Temple's bound for an excited level of H₈⁷⁺ as a piece of the diamond lattice

Nuclei 1–8, each of charge 1, are fixed at (0,2,2), (1,1,1), (1,3,3), (2,0,2), (2,2,0), (2,4,2), (3,3,1) and (4,2,2), in units of 1.5/√3. An electron in ℝ³, at distances r₁, …, r₈ from them, has H = −½Δ − 1/r₁ − … − 1/r₈ in atomic units. We enclose the lowest level E that transforms like x+y under Cs, about the centroid, from a trial function's mean ⟨H⟩ and variance σ².

Bounds are rounded outwards (lower ones down, upper ones up), and gaps come from the printed numbers. Each basis's ⟨H⟩ and Eckart's numerator are rounded up, and ρ and Eckart's denominator down.

The point group Cs makes the sites within {1,6}, {2,7} and {4,8} equivalent. The distances, which the sums use unrounded, are
site | to 1 | to 2 | to 3 | to 4 | to 5 | to 6 | to 7 | to 8 | others' charge/distance, summed
1 | 0 | 1.5 | 1.5 | 2.45 | 2.45 | 2.45 | 2.87 | 3.46 | 3.19
2 | 1.5 | 0 | 2.45 | 1.5 | 1.5 | 2.87 | 2.45 | 2.87 | 3.51
3 | 1.5 | 2.45 | 0 | 2.87 | 2.87 | 1.5 | 2.45 | 2.87 | 3.19
4 | 2.45 | 1.5 | 2.87 | 0 | 2.45 | 3.46 | 2.87 | 2.45 | 2.88
5 | 2.45 | 1.5 | 2.87 | 2.45 | 0 | 2.45 | 1.5 | 2.45 | 3.31

All trial functions below have E's symmetry. If ρ is at most the next level of that symmetry, then ⟨(H−E)(H−ρ)⟩ ≥ 0, so E ≥ ⟨H⟩ − σ²/(ρ − ⟨H⟩) once ⟨H⟩ < ρ. Birman–Schwinger with N Sturmian shells on each of the 8 sites and a bounded tail certifies these floors under the first three such levels:
N | lowest | second | third | time
2 | −5.73 | −5.58 | −5.47 | 20 ms
4 | −3.93 | −3.31 | −3.02 | 40 ms
6 | −3.80 | −3.04 | −2.71 | 0.1 s
8 | −3.78 | −3.01 | −2.68 | 0.8 s
10 | −3.771 | −2.992 | −2.665 | 3.1 s
So take ρ = −3.

As a first trial function u, add up
e^(−0.25rᵢ²) + 6e^(−1.2rᵢ²) + 2e^(−8rᵢ²) for i = 1, and its negative for i = 6;
2e^(−0.25rᵢ²) + 10e^(−1.2rᵢ²) + 3e^(−8rᵢ²) for i = 2, and its negative for i = 7;
3e^(−1.2rᵢ²) + e^(−8rᵢ²) for i = 4, and its negative for i = 8.
With T = −½Δ and V = T − H, normalized u has ⟨T⟩ = 1.180, ⟨V⟩ = 4.868, ‖Tu‖² = 3.126, 2⟨Tu,Vu⟩ = 14.913 and ⟨V²⟩ = 26.028. So ⟨H⟩ is in [−3.688, −3.687] and σ² = ‖Hu‖² − ⟨H⟩² ≈ 3.126 − 14.913 + 26.028 − 13.601, from unrounded integrals, is at most 0.641, which gives E ≥ −3.688 − 0.641/0.687 ≥ −4.63.

Now give each site Gaussians with exponents 0.025×2.5ʲ, j = 0–32 for s, 0–16 for p, 0–7 for d and 2–5 for f, and keep their combinations of that symmetry; the interval integrals take 41 s. Temple uses the Ritz vector, and Lehmann's bound is Temple's maximized over the basis, which grows in j or in angular momentum, whichever gives the smaller σ². The split is the percentage of σ² within 0.08 of a site, from 0.08 to 0.8, and beyond 0.8 (uncertified).
basis | size | ⟨H⟩ | σ² ≤ | split | Temple | Lehmann | its gap/(−E)
s, j≤4 | 15 | −3.685 | 0.889 | 38/50/12 | −4.99 | −4.86 | 31%
s, j≤7 | 24 | −3.718 | 0.479 | 64/21/15 | −4.39 | −4.30 | 15%
s, j≤11 | 36 | −3.719 | 0.209 | 32/32/36 | −4.01 | −3.96 | 6.4%
sp, j≤11 | 168 | −3.7635 | 0.0638 | 92/3/5 | −3.848 | −3.844 | 2.1%
sp, j≤16 | 238 | −3.7635 | 0.0114 | 55/17/28 | −3.779 | −3.778 | 0.39%
sp, j≤21 | 253 | −3.76359 | 0.00588 | 13/33/54 | −3.7713 | −3.7702 | 0.18%
spd, j≤21 | 405 | −3.76441 | 0.000917 | 68/17/15 | −3.7657 | −3.7656 | 0.032%
spd, j≤26 | 420 | −3.764417 | 0.000372 | 22/42/36 | −3.76491 | −3.76484 | 0.011%
spdf, j≤26 | 528 | −3.764436 | 8.68×10⁻⁵ | 75/14/11 | −3.76455 | −3.76454 | 0.0028%
spdf, j≤32 | 546 | −3.7644360 | 2.85×10⁻⁵ | 24/42/34 | −3.764474 | −3.764465 | 0.00077%
In the last row Temple's bound is 2.85×10⁻⁵/0.764 ≈ 3.7×10⁻⁵ under ⟨H⟩, and beats the Sturmian floor −3.771.

Raising the top exponent from 596 to 58208 divides σ² by 5.6 and lifts Temple's bound by 0.069, while the unrounded ⟨H⟩ moves by 4×10⁻⁶. A missing cusp costs variance in proportion to (charge × ψ)² at the site. The best ψ has |ψ| = 0.32 at {1,6}, |ψ| = 0.51 at {2,7}, |ψ| < 0.0001 at {3}, |ψ| = 0.21 at {4,8} and |ψ| < 0.0001 at {5}, which, counting every site, predicts shares of 25%, 64%, <1%, 11% and <1%; within 0.08 of the sites, the row sp, j≤11 has 25%, 64%, <1%, 11% and <1%.

Leaving out some of the 546 functions moves the two unrounded bounds as follows:
left out | ⟨H⟩ rises by | Lehmann falls by
j>11 | 3.7×10⁻⁶ | 0.074
exponents up to 0.0625 | 1.5×10⁻⁸ | 1.6×10⁻⁷
p | 0.00069 | 0.012
d | 0.00017 | 0.0018
f | 1.9×10⁻⁵ | 0.00029
those on {1,6} | 0.010 | 0.010
those on {2,7} | 0.026 | 0.14
those on {3} | 3.9×10⁻⁵ | 0.00072
those on {4,8} | 0.0047 | 0.0067
those on {5} | 7.6×10⁻⁵ | 0.0017

The second level's floor from N = 2, −5.58, is under E itself and can't serve as ρ. With ρ = −3.31 from N = 4, Temple's last gap would be 6.3×10⁻⁵ in place of 3.7×10⁻⁵. Lehmann's method with two levels under ρ = −2.67 gives E ≥ −3.764456. Its floor for the second level of this symmetry, with the second Ritz value, puts that level in [−2.982310, −2.982242], which is [0.782126, 0.782214] above E. By Eckart's inequality, at most (⟨H⟩ − E)/(ρ − E) ≤ 2.0×10⁻⁵/0.764 ≤ 2.7×10⁻⁵ of the last Ritz vector's squared norm lies outside the true state. Altogether −3.764456 ≤ E ≤ −3.764436.